Two qubits with Heisenberg exchange, and two modes with longitudinal and quadrature coupling

With Pauli matrices X, Y, Z and untruncated oscillators a and b, in units of a's quantum,
H = Z₁ + Z₂ − 0.25(X₁X₂ + Y₁Y₂ + Z₁Z₂) + a†a + 2b†b + 0.6Z₂(a + a†) + [(0.3iY₁ + 0.15iY₂)b† + h.c.].
Bound the ground energy E from below, by sums of squares and by constraints on the ground state's moments.

Bounds are rounded outwards (lower ones down, upper ones up). Gaps and percentages come from the printed numbers, unless stated otherwise.

H is real and commutes with Z₁Z₂(−1)^(b†b). A Ritz state with up to 8 quanta gives E ≤ −2.63629690, which is S ≈ 0.386 below the uncoupled level at −2.250. Dropping the squares A†A with A = 0.6Z₂ + a and 2A†A with A = 0.15iY₁ + 0.075iY₂ + b leaves −0.41625 + Z₁ + Z₂ − 0.25(X₁X₂ + Z₁Z₂) − 0.295Y₁Y₂, so E ≥ −2.6668, a gap of 0.079 S.

Any other squares A†A may be dropped too, if what remains acts on the qubits alone. Letting A combine a, a†, b, b† and qubit operators of the same symmetry gives −2.6381, closing 94% of that gap. Further terms in A, the best pair first, with the runners-up in brackets:
X₂b and X₂b†: −2.63668, 99% closed (in their place, the pair with X₂a would reach about −2.63668 and that with iY₂b −2.63668).
Z₂a and Z₂a†: −2.636392, 99.7% closed (in their place, the pair with Z₁Z₂a would reach about −2.636429 and that with Z₁a −2.636503).

Allowing every A that is linear in the oscillators is the same as minimizing ⟨H⟩ over moments of degree 2 with all ⟨A†A⟩ ≥ 0, and gives −2.6363032. An eigenstate also has ⟨[H, O]⟩ = 0, which that optimum violates. Of the most violated cases, these four gain most, with shares from unrounded bounds:
[H, Y₁Y₂a] = −0.6iY₁X₂ − 2i(X₁Y₂a + Y₁X₂a) − Y₁Y₂a − 1.2i(Y₁X₂a² + Y₁X₂a†a) has the mean −2.2e-4. Imposed alone, it closes under 1% of what is left.
[H, X₁X₂a] = 0.6iX₁Y₂ − X₁X₂a + 2i(X₁Y₂a + Y₁X₂a) + 1.2i(X₁Y₂a² + X₁Y₂a†a) − 0.3(X₁Z₂ab − X₁Z₂b†a) − 0.6(Z₁X₂ab − Z₁X₂b†a) has the mean 2.2e-4. Imposed alone, it closes under 1% of what is left.
[H, iY₁X₂a] = −0.6Y₁Y₂ + 0.5(Z₁a − Z₂a) + 2(X₁X₂a − Y₁Y₂a) − iY₁X₂a − 1.2(Y₁Y₂a² + Y₁Y₂a†a) − 0.3i(Y₁Z₂ab − Y₁Z₂b†a) has the mean −2.3e-4. Imposed alone, it closes under 1% of what is left.
[H, iX₁Y₂a] = 0.6X₁X₂ − 0.5(Z₁a − Z₂a) + 2(X₁X₂a − Y₁Y₂a) − iX₁Y₂a + 1.2(X₁X₂a² + X₁X₂a†a) − 0.6i(Z₁Y₂ab − Z₁Y₂b†a) has the mean −2.1e-4. Imposed alone, it closes under 1% of what is left.
A ground state has ⟨O†[H, O]⟩ ≥ 0 as well, since O cannot lower its energy. The cases that limit the fourth moments are
O = a²: ⟨1.2Z₂a†²a + 2a†²a²⟩ ≤ 0.
O = ab: ⟨0.3iY₁a†b†a + 0.15iY₂a†b†a + 0.6Z₂a†b†b + 3a†b†ab⟩ ≤ 0.
O = b²: ⟨0.6iY₁b†²b + 0.3iY₂b†²b + 4b†²b²⟩ ≤ 0.

In the table O runs over the products whose commutator fits the degree, and ⟨Oᵢ†[H, Oⱼ]⟩ is a positive matrix.
constraints | moments | lower bound | gap/S | time
degree 2: squares | 65 | −2.6363032 | 1.6e-5 | 20 ms
and [H, O] | 65 | −2.6363006 | 9.6e-6 | 30 ms
and O†[H, O] | 65 | −2.6363006 | 9.6e-6 | 60 ms
degree 4: squares alone | 291 | −2.6363032 | 1.6e-5 | 0.3 s
and O†[H, O] for O = a², ab, b² | 291 | −2.63629711 | 5.4e-7 | 0.3 s
and [H, O] | 291 | −2.63629698 | 2.1e-7 | 0.3 s
and O†[H, O] | 291 | −2.63629692* | 5.2e-8 | 0.7 s
*Proved, but the solver was too inaccurate to tell whether these constraints give more.
Squares of degree 4 alone gain nothing, as their quartic terms cannot cancel. The solver's residuals are bounded with the ground state's ‖aᵏψ‖ ≤ 0.6ᵏ and ‖bᵏψ‖ ≤ 0.225ᵏ, which follow from taking those powers for O. Maximizing ⟨H⟩ under the last row's constraints gives E ≤ −2.6362968 with no trial state.

With ⟨H⟩ held below the Ritz bound, the sixth row encloses these moments of the equal mixture of ground states:
moment | first row's optimum (uncertified) | proved
⟨Z₁⟩ | −0.990 | [−0.9899, −0.9898]
⟨Z₂⟩ | −0.998 | [−0.9977, −0.9976]
⟨X₁X₂⟩ | −0.003 | [−0.0034, −0.0033]
⟨Y₁Y₂⟩ | 0.013 | [0.0127, 0.0128]
⟨Z₁Z₂⟩ | 0.988 | [0.9876, 0.9877]
⟨Z₂a⟩ | −0.598 | [−0.5977, −0.5976]
⟨iY₁b⟩ | 0.072 | [0.0718, 0.0719]
⟨iY₂b⟩ | 0.034 | [0.0339, 0.0340]
⟨a²⟩ | 0.359 | [0.3586, 0.3587]